Squares of differential operators for a position-dependent mass

(a) On the line, with p = −i d/dx, let H = (1/2)px²p + p² + 4x⁴ − (1/2)x. Enclose E₀, the infimum of ⟨H⟩.
(b) As in (a), with H = (1/2)px²p + p² + 6x⁴ − (1/2)x.

Bounds are rounded outwards (lower ones down, upper ones up). Gaps and percentages come from the rounded numbers as printed.

(a) H is real, so take ψ real. Products are reduced by parts: ∫fψψ′ = −½∫f′ψ².

The squares
  4‖x²ψ + (1/24)ψ′ − (7/24)ψ‖² = ⟨(1/144)p² + 4x⁴ − (7/3)x² − (1/3)x + 49/144⟩
  (1/2)‖xψ′‖² = ⟨(1/2)px²p⟩
  (143/144)‖ψ′ + (216/143)xψ − (5/143)ψ‖² = ⟨(143/144)p² + (324/143)x² − (15/143)x − 30863/20592⟩
  (29/429)‖xψ − (53/116)ψ‖² = ⟨(29/429)x² − (53/858)x + 2809/199056⟩
add up to ⟨H − 531/464⟩, so E₀ ≥ 531/464 > 1.144.

Mixing xψ′ into the squares does better:
  4‖x²ψ + (11/32)xψ′ + (1/32)ψ′ − (1/16)ψ‖² = ⟨(121/256)px²p + (11/128)pxp + (1/256)p² + 4x⁴ − (37/8)x² − (1/4)x + 13/128⟩
  (7/256)‖xψ′ − (11/7)ψ′ − (16/7)xψ + (6/7)ψ‖² = ⟨(7/256)px²p − (11/128)pxp + (121/1792)p² + (1/7)x² + (1/56)x − 13/128⟩
  (13/14)‖ψ′ + (227/104)xψ − (11/208)ψ‖² = ⟨(13/14)p² + (51529/11648)x² − (2497/11648)x − 13473/6656⟩
  (97/1664)‖xψ − (89/194)ψ‖² = ⟨(97/1664)x² − (89/1664)x + 7921/645632⟩
These add up to ⟨H − 6245/3104⟩, so E₀ ≥ 6245/3104 > 2.011.

The state e^(−7x²/6) has ⟨px²p⟩ = 3/4, ⟨p²⟩ = 7/6, ⟨x⁴⟩ = 27/196 and ⟨x⟩ = 0, so E₀ ≤ 3/8 + 7/6 + 27/49 = 2461/1176 < 2.093.

So 2.011 ≤ E₀ ≤ 2.093, a gap of 4.2% of the height above the least value of H's Weyl symbol (1.95). Numerically (uncertified) E₀ ≈ 2.0775. On the same scale the lower bounds 1.144 and 2.011 miss it by 48% and 3.4%, and the upper by 0.79%.

(b) The squares
  6‖x²ψ + (1/36)ψ′ − (19/72)ψ‖² = ⟨(1/216)p² + 6x⁴ − (19/6)x² − (1/3)x + 361/864⟩
  (1/2)‖xψ′‖² = ⟨(1/2)px²p⟩
  (215/216)‖ψ′ + (378/215)xψ − (13/215)ψ‖² = ⟨(215/216)p² + (1323/430)x² − (91/430)x − 81101/46440⟩
  (58/645)‖xψ + (1/4)ψ‖² = ⟨(58/645)x² + (29/645)x + 29/5160⟩
add up to ⟨H − 127/96⟩, so E₀ ≥ 127/96 > 1.322.

Mixing xψ′ into the squares does better:
  6‖x²ψ + (17/60)xψ′ + (1/60)ψ′ − (1/15)ψ‖² = ⟨(289/600)px²p + (17/300)pxp + (1/600)p² + 6x⁴ − (59/10)x² − (1/5)x + 7/50⟩
  (11/600)‖xψ′ − (17/11)ψ′ − (30/11)xψ + (8/11)ψ‖² = ⟨(11/600)px²p − (17/300)pxp + (289/6600)p² + (3/22)x² + (3/110)x − 89/1100⟩
  (21/22)‖ψ′ + (73/30)xψ − (8/105)ψ‖² = ⟨(21/22)p² + (37303/6600)x² − (292/825)x − 53527/23100⟩
  (67/600)‖xψ + (8/67)ψ‖² = ⟨(67/600)x² + (2/75)x + 8/5025⟩
These add up to ⟨H − 10583/4690⟩, so E₀ ≥ 10583/4690 > 2.256.

The state e^(−5x²/4) has ⟨px²p⟩ = 3/4, ⟨p²⟩ = 5/4, ⟨x⁴⟩ = 3/25 and ⟨x⟩ = 0, so E₀ ≤ 3/8 + 5/4 + 18/25 = 469/200 = 2.345.

So 2.256 ≤ E₀ ≤ 2.345, a gap of 4.1% of the height above the least value of H's Weyl symbol (2.18). Numerically (uncertified) E₀ ≈ 2.3258. On the same scale the lower bounds 1.322 and 2.256 miss it by 46% and 3.2%, and the upper by 0.88%.